Frustrating spins 1/2 on an 8-site fragment of the body-centred cubic lattice

All 8 sites have spin s = 1/2. H = Σ J Sᵢ·Sⱼ over 12 bonds:
J = 1 on 1–3, 1–4, 5–8, 6–8
J = −1 on 2–3, 2–6, 4–7, 5–7
J = x on 2–4, 2–5, 3–7, 6–7
As x rises from 0, bound the first point x* at which the ground state's total spin changes.

Bounds are rounded outwards (lower ones down, upper ones up), and the intercepts and slopes of the states' lines are rounded up. Percentages come from the printed bounds.

Write H = A + xB. For x ≤ 0, Lieb–Mattis applies to the sublattices {1,8} and {2…7}, of spins 2×1/2 = 1 and 6×1/2 = 3, so S = 2. Let E be the lowest energy with S = 2, and F that of the other 4 sectors. Certified diagonalization (<0.1 s) gives, at x = 0:
S | multiplets | energy ≥ | slope ⟨B⟩ ≤
0 | 14 | −2.289 | −0.648
1 | 28 | −2.448 | −0.527
2 | 20 | −2.785 | 0.859
3 | 7 | −1.415 | 0.958
4 | 1 | −0.001 | 1.001

Split B into solvable pieces, with S(…) summing spins:
  S₂·S(4,5) ≥ −(1/2)×(1 + 1) = −1; likewise S₇·S(3,6)
So B ≥ −2×1 = −2. By Weyl, F ≥ −2.448 − 2x while E's state at x = 0 gives E ≤ −2.784 + 0.859x, so x* ≥ 0.336/2.859 ≥ 0.117.

E and F are concave, so they lie above their chords and below their states' lines ⟨A⟩ + x⟨B⟩. The spin holds while one of E's lines is under F's chords, and has changed once one of F's lines is under E's chords. A coarse scan first finds the spin changed at x = 0.5, so start there.
x = 0.5: E ≥ −2.37 with line −2.766 + 0.794x, and F ≥ −2.727 (S = 1) with line −2.424 − 0.603x.
  −2.784 + 0.859x minus F's chord is −0.336 at 0 and 0.3725 at 0.5, so x* ≥ 0.5×0.336/0.7085 ≥ 0.237.
  S = 1's line from x = 0, −2.447 − 0.527x, minus E's chord is 0.338 at 0 and −0.3405 at 0.5, so x* ≤ 0.5×0.338/0.6785 ≤ 0.250.
x = 0.24: E ≥ −2.5813 with line −2.7808 + 0.8317x, and F ≥ −2.5766 (S = 1) with line −2.4439 − 0.5527x.
  [0, 0.24] is safe: at worst, at 0.24, −2.581 < −2.577.
  −2.7808 + 0.8317x minus F's chord is −0.004592 at 0.24 and 0.36205 at 0.5, so x* ≥ 0.24 + 0.26×0.004592/0.366642 ≥ 0.2432.
  −2.4439 − 0.5527x minus E's chord is 0.004752 at 0.24 and −0.35025 at 0.5, so x* ≤ 0.24 + 0.26×0.004752/0.355002 ≤ 0.2435.

So 0.2432 ≤ x* ≤ 0.2435. The width is 0.12% of the lower end, and Weyl's bound reached 48% of that end. To first order in x, S = 1 would cross at (−2.448 + 2.785)/(0.859 + 0.527) ≈ 0.243. Classical spins start to cant near 0.200. Further diagonalization finds a ground state with S = 1 at x = 0.244 and 0.5; S = 0 at x = 1, 1.5, 2, 3, 5 and 10.